Which of P, Q, G, T1 and T2 are needed: three Si–H σ bonds and one Si–Si σ bond of disilane with its Si2–H8 bond stretched to 3.75 Å

Disilane (H₆Si₂, SMILES [SiH3][SiH3], with its heavy atoms numbered from the left), with its Si2–H8 bond stretched from 1.47 to 3.75 Å. Bond lengths in Å: Si1–Si2 2.31; Si2–H6, Si2–H7 1.47. We keep 8 electrons in 8 atom-centred combinations of RHF/6-31G orbitals, and freeze the other 26. They are 1 = sp(Si2→H6), 2 = s(H6), 3 = sp(Si2→H7), 4 = s(H7), 5 = p(Si2→H8), 6 = s(H8), 7 = sp(Si1→Si2), 8 = sp(Si2→Si1).

H = Σ h_pq E_pq + ½ Σ (pq|rs)(E_pq E_rs − δ_qr E_ps), where E_pq = a_p†a_q + b_p†b_q, and a and b annihilate up and down electrons. Our bounds are for this finite model, defined by these rounded integrals, with h_pq = h_qp, (pq|rs) = (qp|rs) = (rs|pq) and all others zero. Repulsion integrals under 8 were replaced by their mean field. All energies are in millihartree.
h11 = −2421, h22 = −2236, h33 = −2421, h44 = −2236, h55 = −2250, h66 = −1439, h77 = −1870, h88 = −2479, h12 = −324, h13 = −101, h14 = −21, h15 = −34, h16 = 4, h17 = −23, h18 = −102, h23 = −21, h24 = −8, h25 = 21, h26 = −4, h27 = −20, h28 = −18, h34 = −324, h35 = −34, h36 = 4, h37 = −23, h38 = −102, h45 = 21, h46 = −4, h47 = −20, h48 = −18, h56 = 15, h57 = 27, h58 = −20, h67 = −4, h68 = 4, h78 = −306
(11|11) = 473, (11|22) = 388, (11|33) = 396, (11|44) = 284, (11|55) = 358, (11|66) = 142, (11|77) = 234, (11|88) = 385, (22|22) = 816, (22|33) = 284, (22|44) = 212, (22|55) = 265, (22|66) = 122, (22|77) = 182, (22|88) = 271, (33|33) = 473, (33|44) = 388, (33|55) = 358, (33|66) = 142, (33|77) = 234, (33|88) = 385, (44|44) = 816, (44|55) = 265, (44|66) = 122, (44|77) = 182, (44|88) = 271, (55|55) = 380, (55|66) = 176, (55|77) = 222, (55|88) = 351, (66|66) = 589, (66|77) = 113, (66|88) = 140, (77|77) = 466, (77|88) = 316, (88|88) = 490
(12|12) = 11, (13|13) = 51, (15|15) = 41, (18|18) = 44, (34|34) = 11, (35|35) = 41, (38|38) = 44, (58|58) = 40, (78|78) = 13
(11|12) = 16, (11|13) = 29, (11|15) = 15, (11|17) = 8, (11|18) = 29, (11|38) = −12, (11|56) = −12, (11|58) = −9, (11|78) = 9, (22|12) = 10, (22|13) = 28, (22|17) = 10, (22|18) = 27, (22|23) = −22, (22|25) = −20, (22|28) = −22, (22|35) = −14, (22|38) = −21, (22|58) = −17, (33|13) = 29, (33|18) = −12, (33|34) = 16, (33|35) = 15, (33|37) = 8, (33|38) = 29, (33|56) = −12, (33|58) = −9, (33|78) = 9, (44|13) = 28, (44|14) = −22, (44|15) = −14, (44|18) = −21, (44|34) = 10, (44|37) = 10, (44|38) = 27, (44|45) = −20, (44|48) = −22, (44|58) = −17, (55|15) = 19, (55|35) = 19, (55|56) = −8, (55|58) = 18, (55|78) = 9, (66|15) = 10, (66|35) = 10, (66|56) = −14, (66|58) = 10, (77|13) = −17, (77|15) = −13, (77|17) = −16, (77|18) = 11, (77|35) = −13, (77|37) = −16, (77|38) = 11, (77|57) = −17, (77|78) = 27, (88|13) = −20, (88|15) = −11, (88|18) = 21, (88|28) = 8, (88|35) = −11, (88|38) = 21, (88|48) = 8, (88|56) = −11, (88|58) = 9, (88|78) = 33
(13|18) = −8, (13|38) = −8, (13|58) = −20, (15|35) = 10, (15|38) = −20, (15|58) = 11, (18|35) = −20, (18|38) = −17, (18|58) = −9, (35|58) = 11, (38|58) = −9

We want the energy E of the lowest singlet to within 4. In which order should the standard conditions be added, and which make others redundant? The variational 2-RDM (two-electron reduced density matrix) lower bound, or bootstrap, is a semidefinite program. Its unknowns are the one- and two-body moments (expectation values), and it minimizes ⟨H⟩ under conditions that the true state meets. The moments that it finds, the minimizer, need not be those of any state. They can be taken real, and averaged over spin rotations. They obey the sum rules ⟨N⟩ = 8, ⟨E_pq N⟩ = 8⟨E_pq⟩ and ⟨S²⟩ = 0, with ⟨b_p†a_q S₊⟩ = 0 since S₊ = Σ a_p†b_p annihilates a singlet. The usual conditions are ⟨O†O⟩ ≥ 0 for every O that removes two electrons (the P condition), adds two (Q) or moves one (G), and each splits into a singlet and a triplet block by the spin of O. We start with Q alone. We leave aside doublet T2, which is by far the largest block. At each step we try several further conditions, and keep the cheapest that meets the target, or else the cheapest that gains at least half as much as the best.

For orbital 1, say, α1 = a1†a1, β1 = b1†b1, α1′ = 1 − α1, n1 = E11, m1 = 2 − n1, q1 = n1 − 1, S1 is its spin, and s1 projects on single occupation. A configuration lists the number of electrons in each orbital. The upper bound comes from a trial state, here the lowest singlet eigenvector, at −11749.815. Its main configurations, with their weights rounded down, are 11111111 18.9%, 02111111 7.4%, 11021111 7.4%, 11111102 7.0%, 11111120 6.5%, 11201111 5.1%. Numbers are computed in floating point unless they are called proved. Proved bounds are rounded outwards. Unproved energies and gains can be off by 1 in their last digit, as we round them so that they add up. Working uses the printed numbers, an expectation value given without working uses the unrounded moments, and a 0 may be a small number rounded.

Step 1. Q alone gives −13927.389, which leaves a gap of 2177.574. We show a few of the moments, rounded, in units of 10⁻³. We mostly pick ones that differ a lot from the trial state's, or that a test below depends on.
moment | meaning | trial state | minimizer
q4 | excess electrons in s(H7) | 71 | −1674
q2q4 | excess electrons in s(H6) times excess electrons in s(H7) | 3 | 7656
q3q4 | excess electrons in sp(Si2→H7) times excess electrons in s(H7) | −393 | −2751
S2·S4 | spin correlation of s(H6) and s(H7) | 9 | −1222
E21 | an electron from sp(Si2→H6) to s(H6) | 963 | 1724
E43 | an electron from sp(Si2→H7) to s(H7) | 963 | 1724
E43n4 | an electron from sp(Si2→H7) to s(H7), times electrons in s(H7) | 524 | 1727
Against the trial state, the minimizer changes the terms of H that move no electrons by −1496.79. Among the others, it saves most on moving an electron from sp(Si2→H6) to s(H6) (−428.38), then an electron from sp(Si2→H7) to s(H7) (−428.38).

To find the numbered tests, we scan thousands of simple inequalities at the minimizer, and pick a few that it breaks, favouring short ones with a large estimated gain.

(1) This tests the amplitude for moving an electron from sp(Si2→H7) to s(H7) with the P operators u = a3b4, v = b3a4 and w = a4b4.
⟨u†u⟩ = ⟨α3β4⟩ = −890, which is already impossible
⟨v†v⟩ = ⟨β3α4⟩ = −890, which is already impossible
⟨w†w⟩ = ⟨α4β4⟩ = −1673, which is already impossible
⟨u†v⟩ = ⟨−a3†b4†b3a4⟩ = −3
⟨u†w⟩ = ⟨a4†a3β4⟩ = 863
⟨v†w⟩ = ⟨−b4†b3α4⟩ = −863
For O = u − v − w, ⟨O†O⟩ = −890 + (−890) + (−1673) − 2(−3) − 2(863) + 2(−863) = −6899, which is impossible. The trial state gives 366.

(2) X = −q3 − q4 − 1, or 1 less the electrons in sp(Si2→H7) and s(H7), takes integer values, so X² ≥ X.
⟨X⟩ = ⟨−q3 − q4 − 1⟩ = −(−140) − (−1674) − 1000 = 814
⟨X²⟩ = ⟨3 + 2 q3 + 2 q4 − s3 − s4 + 2 q3q4⟩ = 3000 + 2(−140) + 2(−1674) − 1121 − 2673 + 2(−2751) = −9924
⟨½X(X − 1)⟩ = ½(−9924) − ½(814) = −5369, which is impossible. The trial state gives 1013.

Erdahl's T1 condition is ⟨O†O + OO†⟩ ≥ 0 for any sum O of products of three annihilators. The three-body terms cancel. T2 is like T1, but for products of a creator followed by two annihilators. Doublet or quartet limits O to that spin.
A condition's cost is its number of Lagrange multipliers: one for an equation or inequality, and r(r + 1)/2 for each spin block with r rows, which makes 6304 for P, Q and G. Its least eigenvalue is that of its matrix at the current minimizer, in the moments' units, with a row for each distinct product of operators. Its gain is the rise in the bound when we add it and solve again.
condition | cost | least eigenvalue | gain
singlet P | 666 | −2970 | 1893.889
triplet P | 406 | −996 | 1275.010
singlet G | 2080 | −11896 | 2143.683
triplet G | 2080 | −5946 | 1957.489
doublet T1 | 14196 | −2979 | 2130.208
quartet T1 | 1596 | −1000 | 1255.706
quartet T2 | 25200 | −5952 | 2050.790
We keep triplet P, and the gap falls to 902.564.

Step 2.
moment | meaning | trial state | minimizer
q5 | excess electrons in p(Si2→H8) | −56 | 705
q1q2 | excess electrons in sp(Si2→H6) times excess electrons in s(H6) | −393 | −888
S5·S6 | spin correlation of p(Si2→H8) and s(H8) | −686 | −155
E31 | an electron from sp(Si2→H6) to sp(Si2→H7) | 62 | 21
E21m1 | an electron from sp(Si2→H6) to s(H6), times holes in sp(Si2→H6) | 523 | 68

(3) This tests the amplitude for moving an electron from sp(Si2→H6) to s(H6) with the T1 operators u = a1a2b2, v = a1b1a2 and w = a2b2a8, writing (u,v) for ⟨u†v + vu†⟩.
(u,u) = ⟨α1α2β2 + α1′α2′β2′⟩ = ⟨1 − α1 − α2 − β2 + α1α2 + α1β2 + α2β2⟩ = 1000 − 546 − 443 − 443 + 1 + 45 + (−100) = −486, which is already impossible
(v,v) = ⟨α1β1α2 + α1′β1′α2′⟩ = ⟨1 − α1 − β1 − α2 + α1β1 + α1α2 + β1α2⟩ = 1000 − 546 − 546 − 443 + 116 + 1 + 45 = −373, which is already impossible
(w,w) = ⟨α2β2α8 + α2′β2′α8′⟩ = ⟨1 − α2 − β2 − α8 + α2β2 + α2α8 + β2α8⟩ = 1000 − 443 − 443 − 473 + (−100) + 236 + 366 = 143
(u,v) = ⟨b2†b1 − b2†b1α1 − b2†b1α2⟩ = 484 − 450 − 457 = −423
(u,w) = ⟨−a8†a1 + a8†a1α2 + a8†a1β2⟩ = −29 + (−7) + (−107) = −143
(v,w) = ⟨−a8†b2†b1a1⟩ = −79
For O = 4u + 3v + w, (O,O) = 16(−486) + 9(−373) + 143 + 24(−423) + 8(−143) + 6(−79) = −22760, which is impossible. The trial state gives 157.

(4) X = α1 + α2 + β2 − 1 takes integer values, so X(X − 1) ≥ 0.
⟨½X(X − 1)⟩ = ⟨1 − α1 − α2 − β2 + α1α2 + α1β2 + α2β2⟩ = 1000 − 546 − 443 − 443 + 1 + 45 + (−100) = −486, which is impossible. The trial state gives 3.

condition | cost | least eigenvalue | gain
singlet P | 666 | −984 | 795.639
singlet G | 2080 | −2490 | 873.819
triplet G | 2080 | −1609 | 712.130
doublet T1 | 14196 | −992 | 878.990
quartet T1 | 1596 | −27 | 10.118
quartet T2 | 25200 | −1615 | 847.708
The last addition has cut the gain of quartet T1 from 1255.706 to 10.118. We keep singlet P, and the gap falls to 106.925.

Step 3.
moment | meaning | trial state | minimizer
s6 | s(H8) singly occupied | 964 | 979
q5q7 | excess electrons in p(Si2→H8) times excess electrons in sp(Si1→Si2) | −6 | 676
q6q7 | excess electrons in s(H8) times excess electrons in sp(Si1→Si2) | −4 | −503
q6q8 | excess electrons in s(H8) times excess electrons in sp(Si2→Si1) | 4 | 613
E31 | an electron from sp(Si2→H6) to sp(Si2→H7) | 62 | 61

(5) This tests a diagonal element of T1 on s(H8) and sp(Si1→Si2), with u = a6b6a7.
(u,u) = ⟨α6β6α7 + α6′β6′α7′⟩ = ⟨1 − α6 − β6 − α7 + α6β6 + α6α7 + β6α7⟩ = 1000 − 507 − 507 − 508 + 18 + 140 + 123 = −241, which is impossible. The trial state gives 16.

(6) This tests a diagonal element of T2 on s(H8) and sp(Si2→Si1), with u = b8†a6b6.
(u,u) = ⟨α6β6β8′ + α6′β6′β8⟩ = ⟨β8 + α6β6 − α6β8 − β6β8⟩ = 509 + 18 − 457 − 366 = −296, which is impossible. The trial state gives 16.

condition | cost | least eigenvalue | gain
singlet G | 2080 | −766 | 84.438
triplet G | 2080 | −112 | 27.169
doublet T1 | 14196 | −253 | 95.195
quartet T1 | 1596 | −106 | 30.317
quartet T2 | 25200 | −252 | 95.469
The last addition has raised the gain of quartet T1 from 10.118 to 30.317. We keep singlet G, and the gap falls to 22.487.

Step 4.
moment | meaning | trial state | minimizer
S1·S3 | spin correlation of sp(Si2→H6) and sp(Si2→H7) | 11 | 45
S2·S4 | spin correlation of s(H6) and s(H7) | 9 | 43
E65 | an electron from p(Si2→H8) to s(H8) | 344 | 348
E12E43 | electrons from s(H6) to sp(Si2→H6) and from sp(Si2→H7) to s(H7) | 934 | 974
E42E13 | electrons from s(H6) to s(H7) and from sp(Si2→H7) to sp(Si2→H6) | −454 | −400
Against the trial state, the minimizer changes the terms of H that move no electrons by −30.59. Among the others, it saves most on moving an electron from sp(Si2→H6) to sp(Si2→H7) (−1.25), then an electron from p(Si2→H8) to s(H8) (−1.21), then two electrons from sp(Si2→H6) and sp(Si2→H7) to p(Si2→H8) and sp(Si2→Si1) (−0.76).

(7) This tests the amplitude for moving two electrons from s(H6) and sp(Si2→H7) to sp(Si2→H6) and s(H7) with the T2 operators u = b1†a1a2, v = b3†a1a4 and w = b4†a2a4.
(u,u) = ⟨α1β1′α2 + α1′β1α2′⟩ = ⟨β1 − α1β1 + α1α2 − β1α2⟩ = 466 − 162 + 5 − 312 = −3, which is already impossible
(v,v) = ⟨α1β3′α4 + α1′β3α4′⟩ = ⟨β3 − α1β3 + α1α4 − β3α4⟩ = 466 − 200 + 236 − 312 = 190
(w,w) = ⟨α2α4β4′ + α2′α4′β4⟩ = ⟨β4 + α2α4 − α2β4 − α4β4⟩ = 534 + 299 − 270 − 222 = 341
(u,v) = ⟨−a4†b1†b3a2⟩ = −29
(u,w) = ⟨a1†b4†b1a4⟩ = 28
(v,w) = ⟨−a1†b4†b3a2⟩ = −258
For O = 4u + 3v + 2w, (O,O) = 16(−3) + 9(190) + 4(341) + 24(−29) + 16(28) + 12(−258) = −318, which is impossible. The trial state gives 308.

(8) This tests the amplitude for moving two electrons from s(H6) and sp(Si2→H7) to sp(Si2→H6) and s(H7) with the T1 operators u = a2b2a3, v = a1a2b4 and w = b1a2a4.
(u,u) = ⟨α2β2α3 + α2′β2′α3′⟩ = ⟨1 − α2 − β2 − α3 + α2β2 + α2α3 + β2α3⟩ = 187
(v,v) = ⟨α1α2β4 + α1′α2′β4′⟩ = ⟨1 − α1 − α2 − β4 + α1α2 + α1β4 + α2β4⟩ = 4
(w,w) = ⟨β1α2α4 + β1′α2′α4′⟩ = ⟨1 − β1 − α2 − α4 + β1α2 + β1α4 + α2α4⟩ = 339
(u,v) = ⟨a1†b4†b2a3⟩ = 29
(u,w) = ⟨−a4†b1†b2a3⟩ = −258
(v,w) = ⟨−a1†b4†b1a4⟩ = −28
For O = 3u − 2v + 2w, (O,O) = 9(187) + 4(4) + 4(339) − 12(29) + 12(−258) − 8(−28) = −165, which is impossible. The trial state gives 211.

condition | cost | least eigenvalue | gain
triplet G | 2080 | −53 | 7.911
doublet T1 | 14196 | −23 | 16.906
quartet T1 | 1596 | −4.0 | 2.069
quartet T2 | 25200 | −52 | 16.380
We keep doublet T1, and the gap falls to 5.581.

Step 5. The unit is now 10⁻⁴.
moment | meaning | trial state | minimizer
S2·S4 | spin correlation of s(H6) and s(H7) | 90 | 199
S2·S7 | spin correlation of s(H6) and sp(Si1→Si2) | 74 | 175
S4·S7 | spin correlation of s(H7) and sp(Si1→Si2) | 74 | 175
E65 | an electron from p(Si2→H8) to s(H8) | 3439 | 3421
E51E83 | electrons from sp(Si2→H6) to p(Si2→H8) and from sp(Si2→H7) to sp(Si2→Si1) | 78 | 120

condition | cost | least eigenvalue | gain
triplet G | 2080 | −87 | 1.921
quartet T1 | 1596 | 2.9 | 0.000
quartet T2 | 25200 | −45 | 1.517
We keep triplet G, and the gap falls to 3.660.

That meets the target. Have later blocks made earlier ones redundant? We try without each, as long as one of P, Q and G stays whole to keep the moments bounded.
without | cost saved | gap
singlet Q | 666 | 4.409
triplet Q | 406 | 3.660
triplet P | 406 | 3.660
singlet P | 666 | 3.756
singlet G | 2080 | 6.892
doublet T1 | 14196 | 14.576
triplet G | 2080 | 5.581
We drop singlet P, the most costly that the target can spare.

without | cost saved | gap
singlet Q | 666 | 4.990
triplet Q | 406 | 3.756
triplet P | 406 | 3.756
singlet G | 2080 | 7.268
doublet T1 | 14196 | 16.717
triplet G | 2080 | 6.920
We drop triplet Q.

without | cost saved | gap
singlet Q | 666 | 4.990
triplet P | 406 | 3.756
doublet T1 | 14196 | 16.744
We drop triplet P.

without | cost saved | gap
singlet Q | 666 | 4.998
doublet T1 | 14196 | 17.822
The target needs each of these.

T2′ extends T2 by letting each of its two squares add its own single annihilators, on any of the same orbitals, to O.
We are left with singlet Q, singlet G, doublet T1 and triplet G, which cost 19022 and leave 3.756. For comparison, P, Q and G leave 14.576, and all nine blocks leave 3.420. Adding all of T2′ to those, at a cost of 164856, would leave 0.250.

For the conditions that we kept, the Lagrange multipliers write H as a constant plus terms with nonnegative expectation values (a sum-of-squares certificate, too long to print). Rounding them and the trial state, checking in exact arithmetic and rounding the result outwards proves −11753.572 ≤ E ≤ −11749.815.
Evaluating the certificate in the trial state shows where the remaining gap is, rounded so as to add up: 0.271 in singlet Q, 0.609 in singlet G, 2.719 in doublet T1 and 0.157 in triplet G.